Where the heavier nuclei go in LiH₄⁶⁺ as a piece of the triangular lattice

Sites 1–5 are fixed in the xy plane at (0,0), (1,1), (3,1), (4,0) and (5,1), with x in units of 0.35 and y in units of 0.35√3. Arrangement I has Li on 1; II has Li on 2; III has Li on 3; IV has Li on 4; V has Li on 5. The other sites hold protons. An electron in ℝ³ has H = −½Δ − Σ Zᵢ/rᵢ in atomic units, Zᵢ being the 5 charges and rᵢ its distances to them. How do I, II, III, IV and V rank by the ground energy E, and by E + U with the nuclear repulsion U?

Bounds are rounded outwards (lower ones down, upper ones up). Differences and the percentage come from the printed bounds.

First, each one's point group, its repulsion, and the upper bound from an atomic orbital exp(−Zᵢrᵢ) on the best site:
I (Cs): U = 7/0.7 + 4/√1.47 + 4/1.4 + 3/√3.43 is in [17.7761, 17.7762]. Site 1 feels the potential 1/0.7 + 1/1.21 + 1/1.4 + 1/1.85 ≈ 3.51, and gives E ≤ −7.93.
II (Cs): U = 9/0.7 + 4/√1.47 + 4/1.4 + 1/√3.43 is in [19.5533, 19.5534]. Site 2 feels the potential 2/0.7 + 1/1.21 + 1/1.4 ≈ 4.40, and gives E ≤ −8.75.
III (Cs): U = 11/0.7 + 4/√1.47 + 2/1.4 + 1/√3.43 is in [20.9819, 20.9820]. Site 3 feels the potential 3/0.7 + 1/1.21 ≈ 5.11, and gives E ≤ −9.40.
IV (Cs): U = 9/0.7 + 4/√1.47 + 4/1.4 + 1/√3.43 is in [19.5533, 19.5534]. Site 4 feels the potential 2/0.7 + 1/1.21 + 1/1.4 ≈ 4.40, and gives E ≤ −8.75.
V (Cs): U = 9/0.7 + 2/√1.47 + 4/1.4 + 3/√3.43 is in [18.9837, 18.9838]. Site 5 feels the potential 2/0.7 + 1/1.4 + 1/1.85 ≈ 4.11, and gives E ≤ −8.47.

By Lieb's monotonicity theorem, E can't fall if none of the 10 distances shrinks. No matching of equal nuclei does that for any two of I, II, III, IV and V.

Write E = −k²/2. Relative to −½Δ + k²/2, each k/rᵢ has the eigenvalue 1/n on the nth shell of Sturmians (hydrogen orbitals with exponent k) about its site. Raising these to 1/(N+1) past shell N can only strengthen the attraction, and dropping them only weaken it, so finite matrices enclose E (Birman–Schwinger). The table has these enclosures, and how many of the 10 pairs they order.
N | I | II | III | IV | V | by E | by E+U | time
2 | [−9.78, −6.35] | [−10.1, −7.0] | [−10.4, −7.7] | [−10.2, −7.2] | [−10.2, −7.0] | 0 | 0 | 0.2 s
4 | [−8.51, −7.68] | [−9.17, −8.58] | [−9.70, −9.24] | [−9.24, −8.64] | [−9.08, −8.28] | 5 | 6 | 0.2 s
6 | [−8.31, −8.01] | [−9.04, −8.83] | [−9.61, −9.46] | [−9.11, −8.91] | [−8.90, −8.63] | 8 | 9 | 0.4 s
8 | [−8.25, −8.11] | [−8.998, −8.904] | [−9.580, −9.511] | [−9.070, −8.979] | [−8.86, −8.72] | 9 | 9 | 1.3 s
11 | [−8.221, −8.159] | [−8.979, −8.936] | [−9.566, −9.534] | [−9.051, −9.010] | [−8.827, −8.773] | 10 | 10 | 7.8 s

With the best bounds above, the differences in E are IV − III in [0.483, 0.556], II − IV in [0.031, 0.115], V − II in [0.109, 0.206] and I − V in [0.55, 0.67]. So III < IV < II < V < I. The widest enclosure is 4.7% of the least difference between III and I, 1.313. The differences in E + U are V − I in [0.53, 0.66], IV − V in [0.291, 0.387], II − IV in [0.030, 0.116] and III − II in [0.798, 0.874]. So I < V < IV < II < III.